The order of the low levels of two electrons on five charges 3/2 (trigonal bipyramid, R = 1.5 bohr)

Two electrons move in the continuum around fixed point charges: X(1) and X(2) are the poles of a trigonal bipyramid with every edge R, and X(3), X(4) and X(5) go round its equator, where R = 1.5. In atomic units Ĥ = h₁ + h₂ + 1/r₁₂, with h = −∇²/2 − (3/2)/r_X(1) − (3/2)/r_X(2) − (3/2)/r_X(3) − (3/2)/r_X(4) − (3/2)/r_X(5). Energies omit the Coulomb energy among the centres, 9·(9/4)/1.5 + (9/4)/2.449 ≈ 14.419. The point group is D3h, with X(1) at (0, 0, 1.22) and X(3) at (0.87, 0, 0) and the others placed by symmetry. Levels are numbered 1¹A₁′, 2¹A₁′, … in each sector. How much of their order can be proved?

Bounds are rounded outwards (lower ones down, upper ones up). Gaps come from the printed numbers.

The states of h below −1.49 are counted by the eigenvalues above 1 of its Birman–Schwinger kernel. Expanding that in 1425 Sturmians, with a bound on the rest, shows that eigenvalue number 27 is at most 0.952, so there are only 26: 6×a₁′ + 3×a₂″ + 5×e′ + 3×e″ + a₂′. Gaussian orbitals |i⟩ approximate those, and a₂″ + a₁′ + e″ + e′ more allow for correlation. Bounds on their residuals prove h ≥ Σ eᵢ|i⟩⟨i| − 1.49(1 − P), where P projects on all 32. These are the main ones used below, with their radius about the centre of charge, their mean inverse distance from each kind of centre (which shows where they sit) and their e:

orbital | √⟨r²⟩ | ⟨1/r_X(1)⟩ | ⟨1/r_X(3)⟩ | e
1a₁′ | 0.989 | 0.83 | 1.06 | −5.899
1a₂″ | 1.35 | 1.13 | 0.71 | −4.566
1e′ | 1.24 | 0.65 | 1.06 | −4.362
2a₁′ | 1.54 | 1.09 | 0.73 | −3.611
3a₁′ | 2.0 | 0.54 | 0.63 | −2.865
2e′ | 1.8 | 0.53 | 0.69 | −2.689
1e″ | 1.9 | 0.62 | 0.60 | −2.688

Without repulsion a configuration has its bare energy, the sum of its e. A state with an electron outside P is only known to lie above −5.899 − 1.49 = −7.389, a ceiling on every bound from these orbitals. Bazley's projection restores part of the repulsion: by Cauchy–Schwarz, 1/r₁₂ is at least the operator that is (Q r₁₂ Q)⁻¹ on a set Q of configurations and 0 elsewhere, so that replacement lowers every level. Here Q holds all 1024 products, and the true Ĥ in the same space gives upper bounds (17 s). Each gap is relative to the level's distance below the one-electron ion at −5.898.

level | leading configuration (uncertified) | its bare energy | lower | upper | gap
1¹A₁′ | (1a₁′)² 98% | −5.899 − 5.899 = −11.798 | −10.920 | −10.872 | 0.97%
1³A₂″ | 1a₁′ 1a₂″ 99% | −5.899 − 4.566 = −10.465 | −9.860 | −9.842 | 0.46%
1¹A₂″ | 1a₁′ 1a₂″ 97% | −5.899 − 4.566 = −10.465 | −9.633 | −9.564 | 1.9%
1³E′ | 1a₁′ 1e′ over 99% | −5.899 − 4.362 = −10.261 | −9.621 | −9.598 | 0.62%
1¹E′ | 1a₁′ 1e′ 96% | −5.899 − 4.362 = −10.261 | −9.388 | −9.302 | 2.5%
1³A₁′ | 1a₁′ 2a₁′ 99% | −5.899 − 3.611 = −9.510 | −8.903 | −8.870 | 1.1%
2¹A₁′ | 1a₁′ 2a₁′ 80% | −5.899 − 3.611 = −9.510 | −8.887 | −8.845 | 1.4%
3¹A₁′ | (1a₂″)² 73% | −4.566 − 4.566 = −9.132 | −8.353 | −8.256 | 4.1%
1¹E″ | 1a₂″ 1e′ 84% | −4.566 − 4.362 = −8.928 | −8.326 | −8.304 | 0.91%
1³E″ | 1a₂″ 1e′ 99% | −4.566 − 4.362 = −8.928 | −8.314 | −8.288 | 1.1%
2³A₁′ | 1a₁′ 3a₁′ 98% | −5.899 − 2.865 = −8.764 | −8.246 | −8.226 | 0.86%
4¹A₁′ | 1a₁′ 3a₁′ 85% | −5.899 − 2.865 = −8.764 | −8.192 | −8.127 | 2.9%
2¹E′ | 1a₁′ 2e′ 52% | −5.899 − 2.689 = −8.588 | −8.131 | −8.111 | 0.90%
1³A₂′ | (1e′)² 99% | −4.362 − 4.362 = −8.724 | −8.111 | −8.080 | 1.4%
2³E″ | 1a₁′ 1e″ 98% | −5.899 − 2.688 = −8.587 | −8.047 | −8.026 | 0.99%
2³E′ | 1a₁′ 2e′ 98% | −5.899 − 2.689 = −8.588 | −8.036 | −8.012 | 1.1%
2¹E″ | 1a₁′ 1e″ 81% | −5.899 − 2.688 = −8.587 | −7.976 | −7.928 | 2.4%
3¹E′ | (1e′)² 48% | −4.362 − 4.362 = −8.724 | −7.886 | −7.809 | 4.0%
5¹A₁′ | (1e′)² 90% | −4.362 − 4.362 = −8.724 | −7.875 | −7.781 | 5.0%

The same calculation puts every other level at −7.742 or above, so exactly 6·1 + 5·2 + 4·3 + 4·6 = 52 states lie lower, counting each level's spin and spatial degeneracy. The proved order is 1¹A₁′ < 1³A₂″ < {1¹A₂″, 1³E′} < 1¹E′ < {1³A₁′, 2¹A₁′} < {3¹A₁′, 1¹E″, 1³E″} < 2³A₁′ < {4¹A₁′, 2¹E′, 1³A₂′} < {2³E″, 2³E′} < 2¹E″ < {3¹E′, 5¹A₁′}, with chains of overlapping enclosures in braces. Within braces, 4¹A₁′ lies below 1³A₂′. Repulsion puts 2¹E″ below 5¹A₁′, although 1a₁′ 1e″ starts 0.137 above (1e′)².

Separate Temple–Lehmann bounds with correlated Gaussians narrow 1¹A₁′ to [−10.8791690, −10.8791399], 1³A₂″ to [−9.8441491, −9.8441258], 1³E′ to [−9.6011319, −9.6010321], 1³A₁′ to [−8.87545, −8.87470] and 2³A₁′ to [−8.2309, −8.2297].

Where one configuration makes up at least half of both a triplet and a singlet of the same symmetry, the best of these enclosures test Hund's rule. The means are those of the pure configuration in each spin:

configuration | levels | ⟨r₁₂⟩ | ⟨1/r₁₂⟩ | singlet − triplet | lower level
1a₁′ 1a₂″ | 1³A₂″, 1¹A₂″ | 1.78, 1.33 | 0.636, 0.961 | [0.2111258, 0.2801491] | triplet
1a₁′ 1e′ | 1³E′, 1¹E′ | 1.68, 1.26 | 0.676, 1.04 | [0.2130321, 0.2991319] | triplet
1a₁′ 2a₁′ | 1³A₁′, 2¹A₁′ | 1.74, 1.67 | 0.651, 0.812 | [−0.01230, 0.03045] | undecided
1a₂″ 1e′ | 1³E″, 1¹E″ | 1.74, 1.72 | 0.652, 0.708 | [−0.038, 0.010] | undecided
1a₁′ 3a₁′ | 2³A₁′, 4¹A₁′ | 2.08, 2.02 | 0.558, 0.687 | [0.0377, 0.1039] | triplet
1a₁′ 1e″ | 2³E″, 2¹E″ | 1.99, 1.96 | 0.582, 0.643 | [0.050, 0.119] | triplet
1a₁′ 2e′ | 2³E′, 2¹E′ | 1.94, 1.91 | 0.598, 0.669 | [−0.119, −0.075] | singlet